Thermal magnetization of the spin-½ Ising antiferromagnet in a tilted field on the diamond chain at T = 6

The infinite diamond chain has sites A, B and C in each cell (x). The bonds are A–B, A–B(−1), A–C, A–C(−1) and their translates, where a bare letter means cell 0. Each site has Pauli matrices X, Y, Z, and H is the sum of ZᵢZⱼ over bonds and −2 Xᵢ − Zᵢ over sites. Bound ⟨Z₁⟩, where spin 1 is on A, in any equilibrium state at temperature T = 6 that has all of H's symmetries.

Bounds are rounded outwards (lower ones down, upper ones up), unless marked "about". Gaps come from the printed numbers.

In equilibrium no local operator a can lower the free energy, which gives the energy–entropy balance ⟨a†[H,a]⟩/T ≥ ⟨a†a⟩ ln(⟨a†a⟩/⟨aa†⟩). The right side is convex, and so at least its tangent (1 + t)⟨a†a⟩ − c⟨aa†⟩ whenever c ≥ eᵗ.

Number the nearby sites 2 = B, 3 = B(−1), 4 = C, 5 = C(−1), 6 = A(1). Then [H, X₁] = 2iY₁Z₂ + 2iY₁Z₃ + 2iY₁Z₄ + 2iY₁Z₅ − 2iY₁ and [H, Z₁] = 4iY₁, and so on. Symmetry, with complex conjugation, reduces the averages needed below to m₁ = ⟨Z₁⟩, m₂ = ⟨Z₂⟩, m₃ = ⟨X₂⟩, m₄ = ⟨Z₁Z₂⟩, m₅ = ⟨X₁⟩, m₆ = ⟨X₁Z₂⟩ and m₇ = ⟨Z₁X₂⟩. Each inequality is scaled to whole numbers.

For a lower bound:
a = X₂ − iY₂ has ⟨a†a⟩ = 2 + 2m₂, ⟨aa†⟩ = 2 − 2m₂ and ⟨a†[H,a]⟩ = 4 − 8m₁ + 4m₂ + 4m₃ − 8m₄, and with t = 1, c = 11/4 gives 13 − 8m₁ − 53m₂ + 4m₃ − 8m₄ ≥ 0.
a = X₁ + iY₁ has ⟨a†a⟩ = 2 − 2m₁, ⟨aa†⟩ = 2 + 2m₁ and ⟨a†[H,a]⟩ = −4 + 4m₁ + 16m₂ − 16m₄ + 4m₅, and with t = 1, c = 11/4 gives 5 + 61m₁ + 16m₂ − 16m₄ + 4m₅ ≥ 0.
a = X₁ + iY₁ + Z₁ has ⟨a†a⟩ = 3 − 2m₁ + 2m₅, ⟨aa†⟩ = 3 + 2m₁ − 2m₅ and ⟨a†[H,a]⟩ = 4 + 16m₂ − 16m₄ + 6m₅ + 8m₆, and with t = 3/2, c = 9/2 gives 20 + 42m₁ + 8m₂ − 8m₄ − 39m₅ + 4m₆ ≥ 0.
Added with weights 3, 10, 1, these make 109 + 628m₁ + 9m₂ + 12m₃ − 192m₄ + m₅ + 4m₆ ≥ 0. As no m exceeds 1 in size, m₁ ≥ −327/628, about −0.521.

For an upper bound:
a = X₂ + iY₂ has ⟨a†a⟩ = 2 − 2m₂, ⟨aa†⟩ = 2 + 2m₂ and ⟨a†[H,a]⟩ = −4 + 8m₁ + 4m₂ + 4m₃ − 8m₄, and with t = 1/2, c = 5/3 gives −1 + 4m₁ + 21m₂ + 2m₃ − 4m₄ ≥ 0.
a = X₂ + iY₂ + Z₂ has ⟨a†a⟩ = 3 − 2m₂ + 2m₃, ⟨aa†⟩ = 3 + 2m₂ − 2m₃ and ⟨a†[H,a]⟩ = 4 + 8m₁ + 6m₃ − 8m₄ + 4m₇, and with t = 1/2, c = 5/3 gives 7 + 8m₁ + 38m₂ − 32m₃ − 8m₄ + 4m₇ ≥ 0.
a = X₁ − iY₁ has ⟨a†a⟩ = 2 + 2m₁, ⟨aa†⟩ = 2 − 2m₁ and ⟨a†[H,a]⟩ = 4 + 4m₁ − 16m₂ − 16m₄ + 4m₅, and with t = 1, c = 11/4 gives 13 − 53m₁ − 16m₂ − 16m₄ + 4m₅ ≥ 0.
a = X₁ − iY₁ − Z₁ has ⟨a†a⟩ = 3 + 2m₁ + 2m₅, ⟨aa†⟩ = 3 − 2m₁ − 2m₅ and ⟨a†[H,a]⟩ = 12 + 8m₁ − 16m₂ − 16m₄ + 10m₅ − 8m₆, and with t = 3/2, c = 9/2 gives 24 − 38m₁ − 8m₂ − 8m₄ − 37m₅ − 4m₆ ≥ 0.
The positive operator (1 − Z₃)(1 − Z₁) gives 1 − m₁ − m₂ + m₄ ≥ 0.
Added with weights 16, 1, 9, 1, 219, these make 351 − 662m₁ + 3m₂ − 5m₄ − m₅ − 4m₆ + 4m₇ ≥ 0. As no m exceeds 1 in size, m₁ ≤ 184/331, about 0.556.

Imposing this for every a on k connected sites, at 12 equally spaced t up to ±1.1, with stationarity and positive density matrices on k + 1 sites, is a semidefinite program. Gaps are relative to a 14-site cluster's uncertified 0.068.
k | shapes of k sites | unknown averages | m₁ ≥ | m₁ ≤ | gap | time
1 | 2 | 9 | −0.426 | 0.477 | 1328% | 0.4 s
2 | 1 | 65 | −0.049 | 0.181 | 338% | 0.2 s
3 | 4 | 269 | 0.004 | 0.129 | 184% | 13 s

At k = 3, the range is [−0.894, 0.757] without the balance inequalities, [−0.323, 0.210] with only the negative t, [−0.013, 0.146] with only the positive t, and [0.0006, 0.133] with four t up to ±0.9. Leaving out stationarity gives [−0.028, 0.164]. At other temperatures, with the t spaced to suit, it is [0.030, 0.039] at T = 24, [0.041, 0.073] at T = 12, [−0.219, 0.227] at T = 3 and [−0.543, 0.270] at T = 3/2.